Proving the ground-state spin of a seven-site cluster with 15 bonds as a hopping varies

The seven sites have one orbital each, and the 15 bonds are 1–2–…–7, 1–5, 1–6, 1–7, 2–5, 2–7, 3–6, 3–7, 4–6 and 4–7. The Hamiltonian is H = −t Σ hᵢⱼ + U Σ nᵢ↑nᵢ↓, where hᵢⱼ = Σσ (c†ᵢσ cⱼσ + h.c.) hops along a bond. Here t = 1 and U = 8, so energies are in units of t.

Let H(λ) be this Hamiltonian with the hopping on 2–7 and 5–6 multiplied by λ. E(S) is the finite model's lowest energy with eight electrons and total spin S. Which spin is lowest at each point of 0.2 ≤ λ ≤ 1.2?

Lower bounds are rounded down, intervals where the spin is proved are rounded inwards, and those that contain a crossing outwards. Percentages come from the printed intervals.

Values on a grid prove nothing in between, but each E is a minimum of functions linear in λ, and so is concave. It therefore lies above the chord through any two lower bounds, between their points, and below the straight line ⟨H(λ)⟩ of any one trial state, whose slope is that state's hopping energy on the scaled bonds per unit λ. The lower bounds below come from verified Cholesky factorizations (the numbers of multiplets are 490 for S = 0 and 588 for S = 1; 1.3 s in all), and the lines from the lowest state at each point, rounded upwards.

λ | E(0) ≥ | line above E(0) | E(1) ≥ | line above E(1) | other spins ≥
0.2 | 3.1824 | 3.1994 − 0.0843λ | 3.1223 | 3.0928 + 0.1476λ | 3.5803
0.4 | 3.1402 | 3.2615 − 0.3029λ | 3.1322 | 3.1505 − 0.0455λ | 3.5233
0.435 | 3.1292 | 3.2707 − 0.3251λ | 3.1300 | 3.1638 − 0.0773λ | 3.5101
0.5 | 3.1069 | 3.2872 − 0.3603λ | 3.1231 | 3.1904 − 0.1344λ | 3.4836
0.8 | 2.9803 | 3.3606 − 0.4752λ | 2.9943 | 3.5109 − 0.6456λ | 3.3336
0.87 | 2.9463 | 3.3788 − 0.497λ | 2.9465 | 3.5747 − 0.7219λ | 3.2934
0.9 | 2.9312 | 3.3868 − 0.5061λ | 2.9243 | 3.6057 − 0.757λ | 3.2757
1.2 | 2.7271 | 4.6613 − 1.6117λ | 2.6362 | 4.0548 − 1.182λ | 3.0217

The lines above E(1) from λ = 0.9 and 1.2 meet at λ ≈ 1.0567, at a height of 2.8058. The nearest rival chord, under E(0), is at 2.8246 there and clears both ends too, so S = 1 on that whole interval. Between λ = 0.4 and 0.435, the chord under E(0) minus the line 3.1505 − 0.0455λ above E(1) goes from 0.0079 to −0.0015075, which gives S = 1 from 0.4 up to 0.429. The points were chosen one at a time, each near the middle of a long stretch that was still open. Using every interval's chords and the lines from its two ends, they decide this much:

point added | proved | share of the range left open
0.2 and 1.2 | S = 1 on (0.2, 0.29) and (1.08, 1.2) | 79%
0.5 | S = 1 on (0.2, 0.36) and (1.06, 1.2); S = 0 on (0.46, 0.54) | 62%
0.8 | S = 1 on (0.2, 0.36) and (1.04, 1.2); S = 0 on (0.46, 0.83) | 31%
0.9 | S = 1 on (0.2, 0.36) and (0.88, 1.2); S = 0 on (0.46, 0.86) | 12%
0.4 | S = 1 on (0.2, 0.427) and (0.875, 1.2); S = 0 on (0.439, 0.863) | 2.4%
0.435 | S = 1 on (0.2, 0.4308) and (0.8745, 1.2); S = 0 on (0.4323, 0.8638) | 1.2%
0.87 | S = 1 on (0.2, 0.4308) and (0.8716, 1.2); S = 0 on (0.4323, 0.8703) | 0.28%

The triplet and the singlet cross somewhere in 0.4308 ≤ λ ≤ 0.4323. At λ = 0.435 their lines' slopes are −0.0773 and −0.3251, so raising λ favours the singlet. The singlet and the triplet cross somewhere in 0.8703 ≤ λ ≤ 0.8716. At λ = 0.87 their lines' slopes are −0.497 and −0.7219, so raising λ favours the triplet.